Extinction rate of an epidemic with temporary immunity

Each site of an infinite chain is empty (0) or holds a particle (infected, I, or recovered and immune, R). Strings of adjacent sites change as follows:
I → R at rate 1
R → 0 at rate 0.5
I0 → II and 0I → II at rate 0.25 each
R → I at rate 0.5
Bound the gap α above the empty state: the supremum of the rates at which the mean particle number decays exponentially from every finite start.

Bounds are rounded outwards (lower ones down, upper ones up). The percentage width comes from the printed bounds.

Let [w] count the occurrences of a pattern w, with * for any site, and let a prime denote the expected rate of change. Empty sites can be eliminated, as in [I0] = [I] − [II] − [IR]. Then
[I]′ = −0.5[I] + 0.5[R] − 0.5[II] − 0.25[IR] − 0.25[RI]
[R]′ = [I] − [R]
[II]′ = 0.5[I] − 2.5[II] + 0.25[IR] + 0.25[RI] + 0.5[I*I] − 0.5[III] − 0.5[IRI]
[IR]′ = [II] − 2[IR] + 0.5[RR] + 0.25[I*R] − 0.25[IIR] − 0.25[IRR]
[RI]′ = [II] − 2[RI] + 0.5[RR] + 0.25[R*I] − 0.25[RII] − 0.25[RRI]
[RR]′ = [IR] + [RI] − 2[RR]

Lower bounds. These equations need not close. It is enough to find a combination F, at least a multiple of the particle number, with F′ ≤ −γF in every finite configuration; then α ≥ γ.
- F = 2[I] + [R] has F′ = −[II] − 0.5[IR] − 0.5[RI]. On the configurations I, R, II, IR, RI, RR, −F′/F is 0, 0, 0.25, 0.17, 0.17, 0. In general −F′ = [II] + 0.5[IR] + 0.5[RI] ≥ 0, which does not show decay.
- F = 30[I] + 17[R] − 13[II] − 8[IR] − 8[RI] − 4[RR] = 17[I] + 13[R] + 8[0I] + 4[0R] + 5[I0] + [IR] has F′ = −4.5[I] − 2[R] + 1.5[II] + 1.25[IR] + 1.25[RI] − 6.5[I*I] − 2[I*R] + 6.5[III] + 2[IIR] + 6.5[IRI] + 2[IRR] − 2[R*I] + 2[RII] + 2[RRI]. On the configurations I, R, II, IR, RI, RR, −F′/F is 0.15, 0.12, 0.16, 0.13, 0.13, 0.13. In general −F′ − 0.11F = 0.46[I] + 0.13[R] + 0.37[0I] + 0.37[I0] + 0.67[II] + 0.44[RR] + 6.5[I0I] + 2[I0R] + 2[R0I] ≥ 0, so α ≥ 0.11.

Upper bounds. Ending the process once its particles span more than 2 sites only speeds the decay. The shapes I, R, II, IR, RI, RR then have the generator G = [[−1.5,1,0.5,0,0,0], [0.5,−1,0,0,0,0], [0,0,−2.5,1,1,0], [0.5,0,0.5,−2.25,0,1], [0.5,0,0.5,0,−2.25,1], [0,1,0,0.5,0.5,−2]]. The vector f = (33, 24, 31, 34, 34, 34) has −Gf = (10, 7.5, 9.5, 10.5, 10.5, 10) ≤ 0.313f, so α ≤ 0.313. Widths 1, 2, 3, 5, 7 with f optimized give 0.500, 0.308, 0.220, 0.164, 0.1505 (the last in 2 s).

An F with F′ ≥ −γF likewise gives α ≤ γ. Linear programs over the patterns up to each length, verified in integers, give:
length | α ≥ | α ≤ | seconds
1 | none | 0.293 | 0.2
2 | 0.140 | 0.199 | 0.2
3 | 0.1447 | 0.169 | 0.3
4 | 0.1455 | 0.157 | 0.7
5 | 0.1456 | 0.1508 | 7

So 0.1456 ≤ α ≤ 0.1505, a width of 3.3% of the upper bound. Of the lengths tried, 2 is the first to prove exponential extinction.